Weighted cluster bounds for the Kondo lattice model on a two-dimensional net with four-rings, 10-rings and three sites per cell at n = 1

Spin-½ electrons move on an infinite two-dimensional lattice with sites A, B and C in each cell. Each site i also has a localized spin ½, labelled i′. Each cell's bonds, with the far end's cell offset in brackets, are of four types:
  α: A–B
  β: B–C
  γ: A–A(0,1)
  δ: B–C(1,1), C–B(1,1)
Coordination numbers are 3 for A and C, and 4 for B.

  H = −Σ_bonds t T_ij + Σ_sites J_K S_i·S_i′,

with T_ij = Σ_σ (c†_iσ c_jσ + h.c.) and S_i the spin at i. Here t = 1 and J_K = 1.5. There is n = 1 electron per site, and e is the ground-state energy per site. How well do clusters of 2 to 5 sites, and stars, bound e from below?

Bounds are rounded outwards (lower ones down, upper ones up), and levels are rounded down unless marked “about”. Unless stated otherwise, gaps and percentages come from the printed numbers.

Single bonds. Sharing each site's terms equally among its bonds writes H as a sum of two-site operators h.
  α, 1 per cell (1 = A, 2 = B): h = −T_12 + 0.5 S_1·S_1′ + 0.375 S_2·S_2′. With N = 0 to 4 electrons the lowest levels are 0, −1.2395, −2.0452, −1.2395 and 0.
  β, 1 per cell (1 = B, 2 = C): h = −T_12 + 0.375 S_1·S_1′ + 0.5 S_2·S_2′. The levels are 0, −1.2395, −2.0452, −1.2395 and 0.
  γ, 1 per cell (1 = A, 2 = A): h = −T_12 + 0.5(S_1·S_1′ + S_2·S_2′). The levels are 0, −0.125 − 0.25√21 ≥ −1.2707, −2.0610, −0.125 − 0.25√21 ≥ −1.2707 and 0.
  δ, 2 per cell (1 = B, 2 = C): the same h as β.
The minima add, so e ≥ [−2.0452 − 2.0452 − 2.061 + 2 × (−2.0452)]/3 ≥ −3.4140.

Stars. Give each site its own terms and half of each of its bonds. Its neighbours then enter through a single orbital 2, with hopping ½√(Σt²).
  A: Σt² = 3 × 1², so h = −√0.75 T_12 + 1.5 S_1·S_1′, with lowest levels 0, −0.5625 − 0.0625√273 ≥ −1.5952, −1.9215, −0.5625 − 0.0625√273 ≥ −1.5952 and 0 for N = 0 to 4.
  B: Σt² = 4 × 1², so h = −T_12 + 1.5 S_1·S_1′, with lowest levels 0, −0.5625 − 0.0625√337 ≥ −1.7099, −2.1557, −0.5625 − 0.0625√337 ≥ −1.7099 and 0 for N = 0 to 4.
  C: Σt² = 3 × 1², so h = −√0.75 T_12 + 1.5 S_1·S_1′, with lowest levels 0, −0.5625 − 0.0625√273 ≥ −1.5952, −1.9215, −0.5625 − 0.0625√273 ≥ −1.5952 and 0 for N = 0 to 4.
So e ≥ [−1.9215 − 2.1557 − 1.9215]/3 ≥ −1.9996.

Upper bounds come from trial states. Uncorrelated sites, filled at random so as to minimize just the on-site terms, have energy −1.125. A Fermi sea among frozen local spins (hardly any net spin) gives e ≤ −1.6215. Separate strips holding 4/5 of the bonds, in matrix-product states of bond dimension 120, give e ≤ −1.6727. A gap is the distance from a lower bound to −1.6727, relative to the energy −1.125 + 1.6727 = 0.5477 gained over the uncorrelated sites.

Anderson's clusters. Averaging a ground state over the lattice's symmetries keeps its energy and gives equivalent terms equal means. So if a cluster operator h has the same total coefficient, for each type of term, as one cell of H, then 3e = ⟨h⟩, which is at least the lowest level λ of h over all sectors of particle number and Sᶻ. Particle–hole symmetry makes a chemical potential unnecessary. A cluster's means refer to the lowest state of h, or to a mixture if there are several. Several clusters (I, II, …) may share h, and then their λ add. In equal sharing, each of them counts once for every symmetric copy that it has per cell. The table gives the lower bound on e when each total is shared equally, and when the shares are optimized. Sites are named by position, so B10 is site B of cell (1,0).
row | sites | shape | bonds | largest sector | equal weights | optimized | gap | seconds
(a) | A00 B00 C00; A00 B00 C11; A00 B00 A01 | path; path; path | 1α 1β; 1α 1δ; 1α 1γ | 56 | −3.0995 | −2.8641 | 218% | 0.2
(b) | A00 B00 A01; B00 C00 B11 | path; path | 1α 1γ; 1β 1δ | 56 | −2.7237 | −2.6099 | 171% | 0.1
(c) | A00 B00 C00 B11; A00 B00 C00 A01 | path; path | 1α 1β 1δ; 1α 1β 1γ | 346 | −2.9230 | −2.5841 | 166% | 0.8
(d) | A00 B00 C00 C11; A00 A01 B01 A02 | star; star | 1α 1β 1δ; 1α 2γ | 346 | −2.5807 | −2.3131 | 117% | 0.7
(e) | A00 B00 C00 A01 B11 | path | 1α 1β 1γ 1δ | 2252 | −2.6194 | −2.5557 | 161% | 3
(f) | A00 B00 C00 A01 C11 | tree | 1α 1β 1γ 1δ | 2252 | −2.5132 | −2.4501 | 142% | 5
With equal weights (c) and (e) each lose to some smaller cluster. Optimized, (d) with 4 sites beats every equal-weight row. No row reaches the star bound.

Number the sites as listed, from 1. Row (a) has bonds α 12, β 23 in I, α 12, δ 23 in II and α 12, γ 13 in III. Its optimized weights round to
  h on I = −0.23 T_12 − T_23 + 0.5 S_2·S_2′ + 0.5 S_3·S_3′.
  h on II = −0.46 T_12 − 2 T_23 + S_2·S_2′ + S_3·S_3′.
  h on III = −0.31 T_12 − T_13 + 1.37 S_1·S_1′ + 0.13 S_3·S_3′.
With 0, 1, 2, … electrons the lowest levels are about 0.00, −1.29, −2.112, −2.118, −2.112, −1.29, 0.00 on I; 0.00, −2.58, −4.223, −4.235, −4.223, −2.58, 0.00 on II; 0.00, −1.68, −2.238, −2.239, −2.238, −1.68, 0.00 on III. The proved minima give e ≥ [−2.1176 − 4.2352 − 2.2394]/3 ≥ −2.8641.

Row (b) has bonds α 12, γ 13 in I and β 12, δ 23 in II. Its optimized weights round to
  h on I = −T_12 − T_13 + 1.5 S_1·S_1′.
  h on II = −T_12 − 2 T_23 + 0.11 S_1·S_1′ + 1.39 S_3·S_3′ + 1.5 S_2·S_2′.
The levels are about 0.00, −2.08, −2.927, −2.927, −2.927, −2.08, 0.00 on I; 0.00, −2.99, −4.72, −4.903, −4.72, −2.99, 0.00 on II. The proved minima give e ≥ [−2.9270 − 4.9027]/3 = −2.6099.

Row (c) has bonds α 12, β 23, δ 34 in I and α 12, β 23, γ 14 in II. Its optimized weights round to
  h on I = −0.12 T_12 − T_23 − 2 T_34 + 0.24 S_2·S_2′ + 1.26 S_4·S_4′ + 1.5 S_3·S_3′.
  h on II = −0.88 T_12 − T_14 + 1.5 S_1·S_1′.
The levels are about 0.00, −2.96, −4.69, −4.956, −4.982, −4.956, −4.69, −2.96, 0.00 on I; 0.00, −2.01, −2.771, −2.771, −2.771, −2.771, −2.771, −2.01, 0.00 on II. The proved minima give e ≥ [−4.9817 − 2.7706]/3 = −2.5841.

Row (d) has bonds α 12, β 23, δ 24 in I and α 23, γ 12 24 in II. In its certificate, h is the sum over rows of the coefficient times the average of the operators.
operators | equal share | mean at equal shares (uncertified) | optimized coefficient, rounded
T_ij on α bonds, total −1:
  I: T_12 | 2/3 | 0.50 | −0.64
  II: T_23 | 1/3 | 0.63 | −0.36
S_i·S_i′ on A, total 1.5:
  I: S_1·S_1′ | 2/5 | −0.70 | 0.01
  II: S_1·S_1′, S_4·S_4′ | 2/5 | −0.39 | 0
  II: S_2·S_2′ | 1/5 | −0.11 | 1.49
S_i·S_i′ on B, total 1.5:
  I: S_2·S_2′ | 2/3 | −0.09 | 1.5
  II: S_3·S_3′ | 1/3 | −0.67 | 0
S_i·S_i′ on C, total 1.5:
  I: S_3·S_3′ | 1/2 | −0.64 | 0.15
  I: S_4·S_4′ | 1/2 | −0.14 | 1.35
The terms that leave no choice add −T_23 − 2 T_24 on I; −(T_12 + T_24)/2 on II.
The levels are about 0.00, −3.06, −4.88, −5.120, −5.142, −5.120, −4.88, −3.06, 0.00 on I; 0.00, −1.53, −1.797, −1.797, −1.797, −1.797, −1.797, −1.53, 0.00 on II. The proved minima give e ≥ [−5.1420 − 1.7971]/3 ≥ −2.3131. Equal weights let ⟨S_2·S_2′⟩ in II exceed ⟨S_1·S_1′⟩ in I by 0.59, and the optimum brings both to about −0.33.

Reweighting (d) gains 0.2676, or 29% of its gap at equal weights. By the unrounded bounds of separate runs, reweighting only S_i·S_i′ gives over 99% of that gain and only T_ij gives under 1%.

The gap 0.6404 of (d) splits among the terms of H by the difference of their uncertified means:
term | coefficient per site | mean in the bound | in the best trial state | part of the gap
T_ij on α bonds | −1/3 | 0.743 | 0.878 | −0.045
T_ij on β bonds | −1/3 | 1.046 | 0.629 | 0.139
T_ij on γ bonds | −1/3 | 1.032 | 0.000 | 0.344
T_ij on δ bonds | −2/3 | 1.450 | 0.682 | 0.512
S_i·S_i′ on A | 0.5 | −0.334 | −0.598 | −0.132
S_i·S_i′ on B | 0.5 | −0.110 | −0.358 | −0.124
S_i·S_i′ on C | 0.5 | −0.368 | −0.475 | −0.054

Result: −1.9996 ≤ e ≤ −1.6727, a gap of 60%. The lower bound comes from the stars, as worked above. The best mean-field energy found, −1.6215, is too high by 0.0512 to 0.3781.